Anisotropic chiral Rabi model: bounds on ⟨b†b⟩

A doublet (σz = ±1, σ₊ = σ₋† = |↑⟩⟨↓|) couples to untruncated oscillators a and b. In units of a's quantum,
H = a†a + b†b + 0.2(aσ₊ + a†σ₋) + (b†σ₊ + bσ₋).
Enclose ⟨b†b⟩ in the lowest of the states that H connects to |0,0,↓⟩ (no quanta in a, none in b).

Bounds are rounded outwards (lower ones down, upper ones up), and pivots are rounded down. Widths come from the printed numbers.

aσ₊ annihilates |0,0,↓⟩, and b†σ₊ and a†σ₋ alternately generate |0,0,↓⟩, |0,1,↑⟩, |1,1,↓⟩, |1,2,↑⟩, |2,2,↓⟩, …. In this chain d(n) = ⟨n|H|n⟩ and β(n) = ⟨n−1|H|n⟩², counting sites from 0.
|j,j,↓⟩: d(2j) = j + j = 2j, β(2j) = 0.04j.
|j,j+1,↑⟩: d(2j+1) = j + (j+1) = 2j + 1, β(2j+1) = j+1.
Thus d = 0, 1, 2, 3, 4, 5, 6, 7, … and β = 0, 1, 0.04, 2, 0.08, 3, 0.12, 4, ….

The lowest state is a trial state for H + εb†b, whose lowest level therefore obeys E(ε) ≤ E(0) + ε⟨b†b⟩. So E(0) is needed from above, and E(±ε) from below. The state ψ = (50, −31, 3, −1) has Σψ² = 3471 and Σdψ² = 961 + 18 + 3 = 982, and the links subtract 2(1550√1 + 93√0.04 + 3√2) ≥ 3145.68, so ⟨H⟩ ≤ (982 − 3145.68)/3471 ≤ −0.6233. Its own value of b†b, (961 + 9 + 2)/3471 ≈ 0.280, is no bound.

For ε = 0.05, d(2j) = 2.05j and d(2j+1) = 2.05j + 1.05. For any weight q > 0, a link can lower the energy by at most qψ(n)² + (β/q)ψ(n−1)², by a completed square. So H ≥ diag R, with R(n) = d(n) − q(n) − β(n+1)/q(n+1) and q(0) = 0. The weights q(2j) = 1.6j and q(2j+1) = 1.6(j+1) give
R(2j) = 2.05j − 1.6j − 0.625 = 0.45j − 0.625,
R(2j+1) = 2.05j + 1.05 − 1.6(j+1) − 0.025 = 0.45j − 0.575.
Beyond site 3, R(n) ≥ R(4) = 0.275 ≥ x = −0.6096, so there the pivots of H − x, eliminated inwards by p(n) = d(n) − x − β(n+1)/p(n+1), are at least q(n). From q(4) = 3.2, rounding down:
p(3): 3.7096 − 0.08/3.2 → 3.6846
p(2): 2.6596 − 2/3.6846 → 2.1168
p(1): 1.6596 − 0.04/2.1168 → 1.6407
p(0): 0.6096 − 1/1.6407 → 0.0001
All are positive, so E(0.05) ≥ −0.6096.

For ε = −0.05, d(2j) = 1.95j and d(2j+1) = 1.95j + 0.95. The same q gives R(2j) = 0.35j − 0.625 and R(2j+1) = 0.35j − 0.675. Beyond site 3, R(n) ≥ R(5) = 0.025 ≥ x = −0.6379, and from q(4) = 3.2:
p(3): 3.5379 − 0.08/3.2 → 3.5129
p(2): 2.5879 − 2/3.5129 → 2.0185
p(1): 1.5879 − 0.04/2.0185 → 1.568
p(0): 0.6379 − 1/1.568 → 0.0001
So E(−0.05) ≥ −0.6379.

Hence ⟨b†b⟩ ≥ (−0.6096 + 0.6233)/0.05 = 0.274 and ⟨b†b⟩ ≤ (−0.6233 + 0.6379)/0.05 = 0.292. With more digits in the energies, and ⟨b†b⟩ ≈ 0.282 as the scale:
last site kept | ε | lower | upper | width/⟨b†b⟩
1 | ±0.1 | 0.20 | 0.36 | 0.57
1 | ±0.01 | −0.42 | 0.98 | 5.0
1 | ±0.001 | −6.7 | 7.3 | 50
3 | ±0.1 | 0.273 | 0.293 | 0.071
3 | ±0.01 | 0.2805 | 0.2844 | 0.014
3 | ±0.001 | 0.272 | 0.293 | 0.074
6 | ±0.1 | 0.273 | 0.292 | 0.067
6 | ±0.01 | 0.2815 | 0.2834 | 0.0067
6 | ±0.001 | 0.28235 | 0.28254 | 6.7e-4

The curvature −E″(0) ≈ 0.19 adds about 0.19|ε| to the width at small ε, while errors in the energies are divided by |ε|. From the row with last site 6 and ε = ±0.001, 0.28235 ≤ ⟨b†b⟩ ≤ 0.28254.